Counting the levels of a linear potential with an exponential centre

In the continuum in three dimensions, H = −∇² + V(r) (ħ = 1, mass ½), with V(r) = r + 8e^(−r). For E = 7, 6 and 4.7, limit the number N(ℓ) of levels below E with angular momentum ℓ, and the total Σ(2ℓ + 1)N(ℓ).

Limits and their constants are rounded outwards to the digits shown (lower ones down, upper ones up), before being turned into whole counts. The tables' limits and the percentages come from the printed numbers.

In t = ln r, N(ℓ) counts the levels of −d²/dt² − q below −λ², where λ = ℓ + ½ and q = r²(E − V). At E = 7, q = r²(7 − r − 8e^(−r)), which peaks at r ≈ 4.7 and vanishes at 0.156 and 6.99. As q ≤ 49.21 ≤ 7.5², only ℓ ≤ 6 can count (Hardy). Each nodal interval needs its own share of ∫q₊^p dt, where q₊ = max(q, 0) (Bargmann for p = 1, otherwise Glaser–Martin–Grosse–Thirring):
∫q₊ dt ≈ 49.229, times 1/2, gives N ≤ 24.62/λ
∫q₊² dt ≈ 1685.3, times 3/16, gives N ≤ 316.0/λ³
∫q₊⁴ dt ≈ 2860700, times 945/8192, gives N ≤ 330100/λ⁷
Solvable wells in t, with y ∝ r^b, give both limits. Morse's c + A(2y − y²) has ⌈(√A − √(λ² − c))/|b| − ½⌉ levels. Pöschl and Teller's c + Ay/(1 + y)² has ⌈(√(A + b²/4) − 2√(λ² − c))/b − ½⌉ levels. A negative count means none. Interval arithmetic proves:
(a) Aimed at ℓ = 4, y = (r/4.7)² allows q ≥ −1.83 + 51(2y − y²), so N ≥ ⌈3.070 − √(λ² + 1.83)/2⌉.
(b) Aimed at ℓ = 0, y = (r/4.9)² allows q ≥ −0.88 + 48(2y − y²), so N ≥ ⌈2.964 − √(λ² + 0.88)/2⌉.
(c) Aimed at ℓ = 4, y = (r/4.4)⁴ allows q ≤ 9.97 + 168y/(1 + y)², so N ≤ ⌈2.779 − √(λ² − 9.97)/2⌉ for λ² > 9.97.
(d) Aimed at ℓ = 0, y = (r/4.7)^(3/2) allows q ≤ 50(2y − y²), so N ≤ ⌈4.215 − 2λ/3⌉.
The table has the three integral limits that depend on λ, which are to be rounded down, and the lettered ones, which are to be rounded up. Then come the range that all the limits prove, and the true N from a validated node count.
ℓ | p=1 | p=2 | p=4 | (a) | (b) | (c) | (d) | proved | N
0 | 49.3 | 2530 | 42300000 | 2.34 | 2.43 | none | 3.89 | 3–4 | 3
1 | 16.5 | 93.7 | 19400 | 2.06 | 2.07 | none | 3.22 | 3–4 | 3
2 | 9.85 | 20.3 | 541 | 1.64 | 1.62 | none | 2.55 | 2–3 | 2
3 | 7.04 | 7.38 | 51.4 | 1.19 | 1.15 | 2.03 | 1.89 | 2 | 2
4 | 5.48 | 3.47 | 8.84 | 0.72 | 0.66 | 1.18 | 1.22 | 1–2 | 1
5 | 4.48 | 1.90 | 2.17 | 0.23 | 0.17 | 0.53 | 0.55 | 1 | 1
6 | 3.79 | 1.16 | 0.68 | −0.25 | −0.32 | −0.06 | −0.11 | 0 | 0
The total, 56, is bracketed by 3 + 9 + 10 + 14 + 9 + 11 = 56 and 4 + 12 + 15 + 14 + 18 + 11 = 74. For ℓ ≤ 6, Bargmann alone allows 319, and all the integrals 229. Numerically, as λ rises from ½, N drops at λ ≈ 2.02, 4.15 and 6.09. These have Σλ ≈ 12.26 and Σλ³ ≈ 305.6, which are 50% and 97% of their Lieb–Thirring limits, 24.62 and 316.0.

At E = 6, q = r²(6 − r − 8e^(−r)), which peaks at r ≈ 4.1 and vanishes at 0.347 and 5.98. As q ≤ 29.72 ≤ 5.5², only ℓ ≤ 4 can count. The integrals are about 28.176, 587.18 and 364530, so N ≤ 14.09/λ, 110.1/λ³ and 42060/λ⁷.
(a) Aimed at ℓ = 0, y = (r/4.1)² allows q ≥ −1.67 + 31(2y − y²), so N ≥ ⌈2.283 − √(λ² + 1.67)/2⌉.
(b) Aimed at ℓ = 3, y = (r/3.8)⁴ allows q ≤ 4.53 + 108y/(1 + y)², so N ≤ ⌈2.146 − √(λ² − 4.53)/2⌉ for λ² > 4.53.
(c) Aimed at ℓ = 0, y = (r/4.1)^(3/2) allows q ≤ 30(2y − y²), so N ≤ ⌈3.152 − 2λ/3⌉.
ℓ | p=1 | p=2 | p=4 | (a) | (b) | (c) | proved | N
0 | 28.2 | 881 | 5390000 | 1.59 | none | 2.82 | 2–3 | 2
1 | 9.40 | 32.7 | 2470 | 1.29 | none | 2.16 | 2–3 | 2
2 | 5.64 | 7.05 | 68.92 | 0.87 | 1.50 | 1.49 | 1–2 | 1
3 | 4.03 | 2.57 | 6.54 | 0.41 | 0.76 | 0.82 | 1 | 1
4 | 3.14 | 1.21 | 1.13 | −0.06 | 0.17 | 0.16 | 0–1 | 0
The total, 20, is bracketed by 2 + 6 + 5 + 7 = 20 and 3 + 9 + 10 + 7 + 9 = 38.

At E = 4.7, q = r²(4.7 − r − 8e^(−r)), which peaks at r ≈ 3.3 and vanishes at 0.691 and 4.62. As q ≤ 12.04 ≤ 3.5², only ℓ ≤ 2 can count. The integrals are about 9.9413, 85.831 and 8825.2, so N ≤ 4.971/λ, 16.10/λ³ and 1019/λ⁷.
(a) Aimed at ℓ = 0, y = (r/3.3)² allows q ≥ −1.67 + 13(2y − y²), so N ≥ ⌈1.302 − √(λ² + 1.67)/2⌉.
(b) Aimed at ℓ = 2, y = (r/3.1)⁴ allows q ≤ 1.37 + 44y/(1 + y)², so N ≤ ⌈1.233 − √(λ² − 1.37)/2⌉ for λ² > 1.37.
(c) Aimed at ℓ = 0, y = (r/2.9)⁴ allows q ≤ 0.03 + 56y/(1 + y)², so N ≤ ⌈1.437 − √(λ² − 0.03)/2⌉.
ℓ | p=1 | p=2 | p=4 | (a) | (b) | (c) | proved | N
0 | 9.95 | 129 | 131000 | 0.60 | none | 1.21 | 1–2 | 1
1 | 3.32 | 4.78 | 59.7 | 0.31 | 0.77 | 0.70 | 1 | 1
2 | 1.99 | 1.04 | 1.67 | −0.11 | 0.13 | 0.20 | 0–1 | 0
The total, 4, is bracketed by 1 + 3 = 4 and 2 + 3 + 5 = 10.